The mixture A₄BC in a three-dimensional trap, with Coulomb forces

Four bosons A of mass 4, one particle B of mass 3 and one particle C of mass 1 move in ℝ³, each with p²/2m + ½mx² (ħ = ω = 1). A pair at distance r has V = 4/r for AA, V = 6/r for AB, V = 6/r for AC and V = 9/r for BC. E is the ground-state energy.

Bounds, including those on the pairs' levels, are rounded outwards (lower ones down, upper ones up). The gap and its percentage come from the printed numbers.

The total mass is 16 + 3 + 1 = 20. Post's identity makes H − 3/2 a sum of pair terms ½wp² + ½kr² + V, with k = mm′/20 and w = (m + m′)²/(20mm′). Bazley's projection certifies their levels.
pair | number | k | w | √(wk) | first order | level ≥
AA | 6 | 4/5 | 1/5 | 0.4000 | 0.6000 + 6.3831 | 3.8621
AB | 4 | 3/5 | 49/240 | 0.3500 | 0.5250 + 8.8644 | 4.4849
AC | 4 | 1/5 | 5/16 | 0.2500 | 0.3750 + 6.0555 | 3.1162
BC | 1 | 3/20 | 4/15 | 0.2000 | 0.3000 + 8.7948 | 3.6233
So E ≥ 1.5 + 6 × 3.8621 + 4 × 4.4849 + 4 × 3.1162 + 3.6233 = 58.7003.

The internal kinetic energy of A₄ can be reshared, since any normalized mix of pᵢ − P/N, pⱼ − P′/N′ and two species' relative momentum is conjugate to r, with P and P′ their total momenta. A share s from N bosons of total mass M gives like pairs w = 4s/M, and n unlike pairs √w = Σ√(s(N − 1)²/Mn) + √((M + M′)²/20MM′n). A gives 0.804 (was 4/5) to AA, 0.147 (was 3/20) to AB and 0.049 (was 1/20) to AC (0.68 s to optimize).
pair | w, rounded down | √(wk) | first order | level ≥
AA | 0.804 × 1/4 ≥ 0.20100 | 0.4010 | 0.6015 + 6.3751 | 3.8630
AB | [√(0.147 × 9/64) + √(361/3840)]² ≥ 0.20284 | 0.34886 | 0.5233 + 8.8788 | 4.4839
AC | [√(0.049 × 9/64) + √(289/1280)]² ≥ 0.31155 | 0.2496 | 0.3744 + 6.0601 | 3.1158
BC | 4/15 ≥ 0.26666 | 0.2000 | 0.3000 + 8.7949 | 3.6233
Now E ≥ 1.5 + 6 × 3.8630 + 4 × 4.4839 + 4 × 3.1158 + 3.6233 = 58.7001.

From above take exp(−½Σar²), with a = 0.17 for AA, 0.096 for AB, 0.045 for AC and −0.039 for BC. A pair has ⟨r²⟩ = (3/2)R and ⟨1/r⟩ = 2/√(πR), where R is its resistance in a network of conductances a. Modes within A have stiffness 4 × 0.17 + 1 × 0.096 + 1 × 0.045 = 0.821. Energies are rounded up.
pair | R | (3/4)a(1/m + 1/m′) | (3/4)kR | ⟨V⟩ | all such pairs
AA | 2/0.821 ≈ 2.43605 | 0.0638 | 1.4617 | 2.8919 | 26.5044
AB | (3/4)/0.821 + 1/0.3342128 ≈ 3.90563 | 0.0420 | 1.7576 | 3.4258 | 20.9016
AC | (3/4)/0.821 + 1/0.136591 ≈ 8.2346 | 0.0422 | 1.2352 | 2.3594 | 14.5472
BC | 1/0.0835532 ≈ 11.9684 | −0.0390 | 1.3465 | 2.9355 | 4.2430
With the centre of mass, E ≤ 67.6962.

So 58.7003 ≤ E ≤ 67.6962. The gap 8.9959 is 21% of the trial state's Σ|⟨V⟩| = 43.4, and resharing left a wider one, 8.9961, with its rounded shares and levels. Gaussians of the unrounded widths overshoot the reshared levels by totals of 3.3149 for AA, 2.9538 for AB, 2.0287 for AC and 0.6754 for BC, leaving 0.0233 for the trial state's extra kinetic energy and rounding.

Scaling every V gives:
V for AB | A's share to AB | Post | reshared | upper
1.2/r | 0.139 | 24.124 | 24.124 | 25.722
24/r | 0.149 | 138.897 | 138.897 | 166.848